Temple and Lehmann bounds for the field of an exponential charge in the p wave

In the continuum in three dimensions, H = −½∇² + V(r) in atomic units, with V(r) = −1/r + (1/r + 0.25)e^(−0.5r). Bound the lowest level E with ℓ = 1, using N-term polynomials in r times r² e^(−0.3r) or in r² times r² e^(−0.0175r²) as reduced radial functions. Errors are relative to the binding energy.

Bounds are rounded outwards (lower ones down, upper ones up), and Temple's parameter ρ is rounded down. Errors and the gap come from the printed numbers.

Temple's bound, E ≥ ⟨H⟩ − σ²/(ρ − ⟨H⟩) with σ² = ⟨H²⟩ − ⟨H⟩², follows from (H − E)(H − ρ) ≥ 0. It needs a ρ above ⟨H⟩ and no higher than the rest of this sector's spectrum. Interval arithmetic shows V ≥ −0.00916 − 0.885/r. That Coulomb potential, a constant plus ½[−b/r] with b = 1.77, adds ½[−b²/(2n + 4)²] to that constant for n nodes. It therefore has its second level at −0.00916 + ½[−(1.77/6)²] ≈ −0.05267, so take ρ = −0.053. For reference, node counting gives −0.081183756 < E < −0.081183755. The tables give the N-term Ritz upper bound, that state's variance and Temple bound, and Lehmann's lower bound. Brackets give errors from the middle of the node count's interval.

For u = r² e^(−0.3r), Hu/u = −0.4/r − 0.045 + e^(−0.5r)/r + 0.25e^(−0.5r). ⟨1/r⟩ = 3/20 = 0.15, ⟨e^(−0.5r)/r⟩ = 972/73205 ≈ 0.0132778 and ⟨e^(−0.5r)⟩ = 7776/161051 ≈ 0.0482828, so ⟨H⟩ ≈ −0.0796515. The square is 0.16/r² + 0.036/r + 0.002025 − 0.8e^(−0.5r)/r² − 0.29e^(−0.5r)/r − 0.0225e^(−0.5r) + e^(−r)/r² + 0.5e^(−r)/r + 0.0625e^(−r), so ⟨H²⟩ ≈ 0.00480000 + 0.00540000 + 0.00202500 − 0.00389482 − 0.00385056 − 0.00108636 + 0.00158203 + 0.00148315 + 0.00046349 ≈ 0.00692193 and σ² ≈ 0.0005776. Temple subtracts 0.0005776/0.02665 ≈ 0.02167.
With u normalized and ru added, the matrices of 1, H and H² are S ≈ [[1, 8.33333], [8.33333, 83.3333]], H ≈ [[−0.0796515, −0.67185], [−0.67185, −6.06459]] and G ≈ [[0.00692193, 0.0526639], [0.0526639, 0.469474]]. From the unrounded entries, Ritz's equation is λ² + 0.108339λ + 0.00228032 ≈ 0. Lehmann's bound, the best Temple bound in the span, is the root below ρ of det(G − ρH − λ(H − ρS)), here λ² − 0.0599977λ − 0.0120127 ≈ 0.
N | Ritz | its σ² | its Temple bound | Lehmann
1 | −0.0796 (2.0%) | 0.000578 | −0.1014 (25%) | −0.1014 (25%)
2 | −0.0797 (1.8%) | 0.000446 | −0.0965 (19%) | −0.0837 (3.1%)
3 | −0.08087 (0.39%) | 0.0000717 | −0.0835 (2.9%) | −0.08188 (0.86%)
4 | −0.081160 (0.029%) | 4.65×10⁻⁶ | −0.08133 (0.18%) | −0.08133 (0.18%)
6 | −0.0811788 (0.0061%) | 6.92×10⁻⁶ | −0.08143 (0.30%) | −0.081267 (0.10%)
8 | −0.08118300 (0.00093%) | 7.73×10⁻⁷ | −0.081211 (0.034%) | −0.0811907 (0.0086%)
At N = 8 (90 ms), the Ritz state's innermost 1% of probability carries 78% of σ², and its outermost 1% carries 4%. The node count's ρ = −0.0423 would take Lehmann's bound to −0.0811881 (0.0054%).

For u = r² e^(−0.0175r²), Hu/u = −1/r + 0.0875 − 0.0006125r² + e^(−0.5r)/r + 0.25e^(−0.5r). ⟨1/r⟩ = √14/(15√π) ≈ 0.1407336, ⟨r²⟩ = 500/7 ≈ 71.42857, ⟨e^(−0.5r)/r⟩ ≈ 0.008091828 and ⟨e^(−0.5r)⟩ ≈ 0.03692254, so ⟨H⟩ ≈ −0.07966114. The square is 1/r² − 0.175/r + 0.00765625 + 0.001225r − 0.0001071875r² + 0.00000037515625r⁴ − 2e^(−0.5r)/r² − 0.325e^(−0.5r)/r + 0.04375e^(−0.5r) − 0.001225r e^(−0.5r) − 0.00030625r²e^(−0.5r) + e^(−r)/r² + 0.5e^(−r)/r + 0.0625e^(−r), so ⟨H²⟩ ≈ 0.02333333 − 0.02462838 + 0.00765625 + 0.00985135 − 0.00765625 + 0.00267969 − 0.00442033 − 0.00262984 + 0.00161536 − 0.00024336 − 0.00037312 + 0.00049468 + 0.00060772 + 0.00023982 ≈ 0.00652692 and σ² ≈ 0.00018102. Temple subtracts 0.00018102/0.026661 ≈ 0.006790.
Adding r²u gives S ≈ [[1, 71.4286], [71.4286, 7142.86]], H ≈ [[−0.0796611, −5.66368], [−5.66368, −460.033]] and G ≈ [[0.00652692, 0.465506], [0.465506, 35.8856]]. From the unrounded entries, Ritz's equation is λ² + 0.107773λ + 0.00223907 ≈ 0. Lehmann's is λ² + 0.0933714λ + 0.000604840 ≈ 0.
N | Ritz | its σ² | its Temple bound | Lehmann
1 | −0.0796 (2.0%) | 0.000181 | −0.0865 (6.5%) | −0.0865 (6.5%)
2 | −0.07966 (1.9%) | 0.000180 | −0.0865 (6.5%) | −0.0864 (6.4%)
3 | −0.08102 (0.20%) | 0.0000407 | −0.0825 (1.6%) | −0.0824 (1.5%)
4 | −0.08104 (0.18%) | 0.0000344 | −0.0823 (1.4%) | −0.08213 (1.2%)
6 | −0.081162 (0.027%) | 8.33×10⁻⁶ | −0.08146 (0.34%) | −0.08143 (0.30%)
8 | −0.0811792 (0.0056%) | 2.48×10⁻⁶ | −0.081268 (0.10%) | −0.081260 (0.094%)
At N = 8 (1.4 s), the Ritz state's innermost 1% of probability carries 37% of σ², and its outermost 1% carries 9%.

With ρ = −0.053, the tables give at best −0.0811907 ≤ E ≤ −0.08118300, a gap of 0.0095%.